Handy–Bessis bounds for a superconducting island with Josephson energy −20 cos φ + 2 cos 4φ

A superconducting island has H = 4n² + V in units of its charging energy e²/2C, with V = −20 cos φ + 2 cos 4φ. The phase φ has period 2π, and n = −i d/dφ counts Cooper pairs, with no cut-off. V has local minima of −18.5 at φ ≈ ±0.410; a local maximum of −18.0 at φ = 0; a local maximum of 22.0 at φ = π. Bound the lowest level, E₀.

Bounds, including derived ones, are rounded outwards (lower ones down, upper ones up). Widths come from the printed numbers.

The lowest state has no node, so cₜ = ∫ψ cos tφ dφ are the moments of a positive measure. For a test function h, (H − E)h = R with
  R = −4h″ + (−20 cos φ + 2 cos 4φ − E)h.
At E = E₀, ∫Rψ dφ = 0. Taking h = cos tφ gives
  cₜ₊₄ − 10cₜ₊₁ + [4t² − E]cₜ − 10cₜ₋₁ + cₜ₋₄ = 0
With c₀ = 1, in terms of E, c₁, c₂ and c₃,
  c₄ = 0.5E + 10c₁
  c₅ = 10 − 4c₁ + Ec₁ + 10c₂ − c₃
  c₆ = 10c₁ − 17c₂ + Ec₂ + 10c₃
  c₇ = 5E + 99c₁ + 10c₂ − 36c₃ + Ec₃
  c₈ = 99 − 32E + 0.5E² − 680c₁ + 20Ec₁ + 100c₂

Their Toeplitz matrix must be positive. Where that fails, some h has R > 0, which the integral above forbids at E₀. At E = −15.5,
  h = 3 + 3 cos φ + cos 2φ
  h″ = −3 cos φ − 4 cos 2φ
  R = 16.5 − 11.5 cos φ + 2.5 cos 2φ − 7 cos 3φ + 6 cos 4φ + 3 cos 5φ + cos 6φ
R is positive, with minimum 1.1 at φ ≈ ±0.560. As h > 0 too, the local energy E + R/h exceeds E, and E₀ > −15.5 (Barta).
At E = −13.85,
  h = 206.6 + 280 cos φ + 96.4 cos 2φ + 12.7 cos 3φ − 4.3 cos 4φ − 2.6 cos 5φ − cos 6φ
  h″ = −280 cos φ − 385.6 cos 2φ − 114.3 cos 3φ + 68.8 cos 4φ + 65 cos 5φ + 36 cos 6φ
  R = 57.11 − 87.9 cos φ + 45.94 cos 2φ − 7.905 cos 3φ − 22.555 cos 4φ + 36.99 cos 5φ − 35.45 cos 6φ + 22.7 cos 7φ − 4.3 cos 8φ − 2.6 cos 9φ − cos 10φ
R is positive, with minimum 0.48 at φ ≈ ±0.560. Also h > 0, so E₀ > −13.85.
At E = −12,
  h = −1 − 2.7 cos φ − cos 2φ
  h″ = 2.7 cos φ + 4 cos 2φ
  R = 15 − 13.2 cos φ − 2 cos 2φ + 7.3 cos 3φ − 2 cos 4φ − 2.7 cos 5φ − cos 6φ
R is positive, with minimum 0.69 at φ ≈ ±1.08. Here h changes sign at φ ≈ ±1.57. Kept only where h < 0, so that hR < 0, the test function is a trial state of energy below E, so E₀ < −12.
At E = −13.816,
  h = −197 − 279 cos φ − 92 cos 2φ − 13.4 cos 3φ + 4.4 cos 4φ + 2.5 cos 5φ + cos 6φ
  h″ = 279 cos φ + 368 cos 2φ + 120.6 cos 3φ − 70.4 cos 4φ − 62.5 cos 5φ − 36 cos 6φ
  R = 72.648 − 121.564 cos φ + 89.928 cos 2φ − 70.5344 cos 3φ + 57.3904 cos 4φ − 48.46 cos 5φ + 40.816 cos 6φ − 23.4 cos 7φ + 4.4 cos 8φ + 2.5 cos 9φ + cos 10φ
R is positive, with minimum 0.26 at φ ≈ ±0.319. Here h changes sign at φ ≈ ±2.71, so E₀ < −13.816.
The table has the best bounds found as more moments are used, each with an exactly checked h. Diagonalization guides the search for E. The interval's width is relative to the first excitation energy, E₁ − E₀ ≈ 10.9.

moments up to | largest parity block | E₀ | width | seconds
harmonic 4 | 3 | [−18.6, 22.1] | 3.7 | 0.02
harmonic 6 | 4 | [−15.0, −12.5] | 0.23 | 0.02
harmonic 8 | 5 | [−14.5, −13.2] | 0.12 | 0.04
harmonic 10 | 6 | [−13.847, −13.820] | 0.0025 | 0.05
harmonic 12 | 7 | [−13.8383, −13.8288] | 8.7×10⁻⁴ | 0.06
harmonic 14 | 8 | [−13.83369, −13.83355] | 1.3×10⁻⁵ | 0.09
harmonic 16 | 9 | [−13.833632, −13.833605] | 2.5×10⁻⁶ | 0.09
harmonic 20 | 11 | [−13.8336183, −13.8336182] | 9.2×10⁻⁹ | 0.1

Let E* be the lowest level for V = −20 cos φ + cos 4φ. With test functions h,
  R = −4h″ + (−20 cos φ + cos 4φ − E)h
  0.5cₜ₊₄ − 10cₜ₊₁ + [4t² − E]cₜ − 10cₜ₋₁ + 0.5cₜ₋₄ = 0
  c₄ = E + 20c₁
  c₅ = 20 − 8c₁ + 2Ec₁ + 20c₂ − c₃
  c₆ = 20c₁ − 33c₂ + 2Ec₂ + 20c₃
At E = −14.7,
  h = 2.3 + 2 cos φ + cos 2φ
  h″ = −2 cos φ − 4 cos 2φ
  R = 13.81 − 18.6 cos φ + 11.2 cos 2φ − 9 cos 3φ + 2.3 cos 4φ + cos 5φ + 0.5 cos 6φ
R is positive, with minimum 0.36 at φ ≈ ±0.385. Also h > 0, so E* > −14.7.
At E = −13.5,
  h = −100 − 150 cos φ − 50 cos 2φ − 10 cos 3φ + cos 4φ
  h″ = 150 cos φ + 200 cos 2φ + 90 cos 3φ − 16 cos 4φ
  R = 150.5 − 130 cos φ + 100 cos 2φ − 80 cos 3φ + 77.5 cos 4φ − 85 cos 5φ − 25 cos 6φ − 5 cos 7φ + 0.5 cos 8φ
R is positive, with minimum 2.7 at φ ≈ ±1.10. Here h changes sign at φ ≈ ±2.43, so E* < −13.5.
Moments up to harmonic 20 put E* in [−13.8758492, −13.8758491], and E* − E₀ in [−0.0422310, −0.0422308].